Closed-form bounds for tetraphenylethylene in the Hubbard model

The molecule is C₂₆H₂₀, with the SMILES c1ccc(C(=C(c2ccccc2)c2ccccc2)c2ccccc2)cc1. Its 26 carbons, numbered in that order, have one π orbital each, and the 29 bonds are 1–2–…–12, 13–14–15–16–17–18, 19–20–21–22–23–24, 25–26, 1–26, 4–25, 5–19, 6–13, 7–12, 13–18 and 19–24. The Hamiltonian is H = −t Σ hᵢⱼ + U Σ nᵢ↑nᵢ↓, where hᵢⱼ = Σσ (c†ᵢσ cⱼσ + h.c.) hops along a bond. Here t = 1 and U = 8, so energies are in units of t.

We bracket E₀, the lowest energy of this finite lattice model with 26 π electrons, from the bond graph and its spectrum. Working figures are rounded, while bounds come from interval arithmetic.

Bounds are rounded outwards (lower ones down, upper ones up), and working figures to the nearest. Gaps and percentages come from the printed bounds.

The graph is bipartite, with the 13 atoms 1, 3, 5, 7, 9, 11, 13, 15, 17, 20, 22, 24 and 25 on one sublattice and 13 on the other, so by Lieb's theorem the ground state has spin 0. Its adjacency matrix A has no zero eigenvalues, and the eigenvalues are ±x, where y = x² solves y¹³ − 29y¹² + 368y¹¹ − … − 256 = 0. So x = 2.456193, 2.146649, 2 (twice), 1.605281, 1.283134, 1 (six times) and 0.368310. Dropping the repulsion gives E₀ ≥ −2Σx ≥ −35.720.

At half filling the repulsion equals 4Σ(nᵢ − 1)². Give each atom all of its repulsion and half of each hop. Its d neighbours act as one orbital with hopping √d/2, so that star's lowest energy is 2 − √(4 + d). With 20 of degree 2 and six of degree 3, E₀ ≥ −20×0.4495 − 6×0.6458 = −12.8648.

Langer and Mattis's bound splits H − 52 by spin, into two copies of Tσ + 2Σsᵢ(nᵢσ − ½), where Tσ is one spin's hopping and sᵢ = 2nᵢ,−σ − 1 = ±1 is conserved. With s the diagonal matrix of those signs, each is at least −½tr√(A² + 4 − 2(As + sA)). Changing sign on one sublattice reverses only the last term, so by concavity it can be dropped:
E₀ ≥ 52 − tr√(A² + 4) ≈ 52 − 2(3.1675 + 2.9340 + 2×2.8284 + 2.5646 + 2.3762 + 6×2.2361 + 2.0336) = −12.2986, and the certified bound is E₀ ≥ −12.299.

For upper bounds, let the two spins fill the negative levels of −A with opposite staggered potentials ±Δ. At Δ = 3.7, with ω = √(x² + Δ²), each eigenvalue ±x contributes −x²/ω to the hopping energy and Δ/ω to the total staggered moment.

x | eigenvalues | ω | x²/ω | Δ/ω
2.456193 | 2 | 4.441045 | 1.358438 | 0.833137
2.146649 | 2 | 4.277628 | 1.077256 | 0.864965
2.000000 | 4 | 4.205948 | 0.951034 | 0.879707
1.605281 | 2 | 4.033228 | 0.638924 | 0.917379
1.283134 | 2 | 3.916176 | 0.420419 | 0.944799
1.000000 | 12 | 3.832754 | 0.260909 | 0.965363
0.368310 | 2 | 3.718286 | 0.036482 | 0.995082

The hopping energy is −13.998082, and the moment per atom is m = 0.9313042. Each atom's double occupancy is (1 − mᵢ²)/4, and uneven moments only lower the total, so this spin-density wave's repulsion is at most 52(1 − m²) ≈ 6.898969, and E₀ ≤ −7.099. A self-consistent unrestricted determinant reaches −7.106, with |n↑ − n↓| = 0.94 (1, 2, 3, 8, 9, 10, 11, 12, 14, 15, 16, 17, 18, 20, 21, 22, 23, 24, 25, 26) and 0.91 (4, 5, 6, 7, 13, 19) on the atoms in brackets.

A product of singlets puts the six-electron ground state on the hexagons {1, 2, 3, 4, 25, 26}, {7, 8, 9, 10, 11, 12}, {13, 14, 15, 16, 17, 18} and {19, 20, 21, 22, 23, 24} (at most −2.0481 each) and the two-electron one on 5–6 (4 − √20 = −0.4721). The other four bonds average to zero, so E₀ ≤ −8.664.

With the product of singlets, −12.299 ≤ E₀ ≤ −8.664, a gap of 42% of that state's binding energy from separate atoms. The ground state is also a trial state at any other U′, with energy E₀ + (U′ − 8)D, where D = Σ⟨nᵢ↑nᵢ↓⟩. Langer and Mattis's bound is −19.123 at U′ = 4 and −5.479 at U′ = 20.5, so (−5.479 + 8.664)/12.5 ≤ D ≤ (−8.664 + 19.123)/4. The mean double occupancy D/26 therefore lies between 0.009 and 0.101.